The third electron miniband of a GaAs/AlGaAs superlattice with four layers in 25 nm

At zero in-plane momentum, an electron's envelope u(z) has H = −(d/dz) p (d/dz) + V, with p = (38.1/m) meV nm² for a relative mass m. These model layers repeat without end:

layer | material | d (nm) | V (meV) | m
1 | Al0.2Ga0.8As | 3.5 | 165 | 0.084
2 | GaAs | 10 | 0 | 0.067
3 | Al0.2Ga0.8As | 3.5 | 165 | 0.084
4 | GaAs | 8 | 0 | 0.067

Enclose miniband 3 for all Bloch vectors, in meV.

All bounds are rounded outwards (lower ones down, upper ones up). Widths, gaps and percentages come from the printed bounds.

A free (Neumann) cut lets u jump, so it can only lower the levels. A hard (Dirichlet) one forces u = 0, and can only raise them. Neither leaves any dependence on the Bloch vector. Cutting all four interfaces leaves boxes with levels V + p(jπ/d)², from j = 0 if free and j = 1 if hard. Here p ≈ 453.6, 568.7, 453.6, 568.7 and pπ²/d² ≈ 365, 56.1, 365, 87.7. Rounded outwards, the free levels start 0, 0, 56, 87 and the hard ones 57, 88, 225, 351.

Cutting through the middles of layers 1 and 3 leaves two wells.

between layers | lowest free levels ≥ | lowest hard levels ≤
1 and 3 | 23.7, 92.4, 198.5 | 32.0, 128.3, 289.1
3 and 1 | 31.3, 120.0 | 44.4, 178.3

Sorted, these put miniband 3 in [92.4, 128.3] and miniband 4 above 120.0, which doesn't separate them.

Each level is certified by a count. A layer's solution with end values u and w gives ⟨H − E⟩ = a(u² + w²) − 2buw, where q = √(|E − V|/p), a = pq cot qd and b = pq/sin qd (hyperbolic if E < V). Adding these forms gives an exact Schur complement, a cyclic matrix in which neighbouring interfaces couple by −b (the last by +b if u is antiperiodic). So the levels below E number Σ ⌊qd/π⌋, over layers with E > V, plus that matrix's negative pivots (Wittrick–Williams).

By Floquet theory the bottom of miniband 3 is the third periodic level. At E = 100.5, with p and q unrounded in the later columns:

layer | E − V | q | qd | a | b
1 | −64.5 | 0.3771 | 1.320 | 197.34 | 98.42
2 | 100.5 | 0.4204 | 4.204 | 133.23 | −273.68
3 | −64.5 | 0.3771 | 1.320 | 197.34 | 98.42
4 | 100.5 | 0.4204 | 3.363 | 1061.22 | −1087.82

From the interface before layer 1, the diagonal is 1258.56, 330.57, 330.57, 1258.56 and the corner entry 1087.82. These rounded entries have pivots 1259, 323, 98.6, 0.95, of the same signs as the exact ones, so the count is 2 + 0 = 2 and the bottom is above 100.5.

The top of miniband 3 is the third antiperiodic level. At E = 110:

layer | E − V | q | qd | a | b
1 | −55 | 0.3482 | 1.219 | 188.187 | 102.313
2 | 110 | 0.4398 | 4.398 | 81.282 | −262.981
3 | −55 | 0.3482 | 1.219 | 188.187 | 102.313
4 | 110 | 0.4398 | 3.519 | 631.791 | −679.494

From the interface before layer 1, the diagonal is 819.978, 269.469, 269.469, 819.978 and the corner entry −679.494. These rounded entries have pivots 820, 257, 0.056, −4012, of the same signs as the exact ones, so the count is 2 + 1 = 3 and the top is below 110.

Bisecting on the same count gives the levels for each choice of cut:

cut at | bottom ≥ | top ≤ | excess over the last row's width | time
every interface | 56 | 225 | 1698% | –
every barrier | 92.4 | 128.3 | 282% | 0.3 s
middle of layer 1 only | 98.0 | 115.2 | 83% | 68 ms on average
middle of layer 2 only | 39.8 | 110.0 | 647% | –
middle of layer 3 only | 98.0 | 115.2 | 83% | –
middle of layer 4 only | 39.8 | 139.6 | 962% | –
no cut | 100.52 | 109.92 | – | 57 ms

The free cut in layer 1 loses about 2.5 at the bottom. Adding γu² just after it and subtracting γu² just before it changes nothing in the uncut crystal, but makes the bound 99.83 at γ = 40, 100.52 at γ = 79 and 93.31 at γ = 160 meV nm. These γ are chosen from the uncut crystal's edge state, as about half, once and twice its p(du/dz)/u ≈ 79.4 there.

With no cut, the bottom is also at most 100.53 and the top at least 109.91, so the width lies in [9.38, 9.40]. Miniband 2 ends in [39.86, 39.87], so the gap below lies in [60.65, 60.67]. Miniband 4 starts in [139.52, 139.53], so the gap above lies in [29.60, 29.62].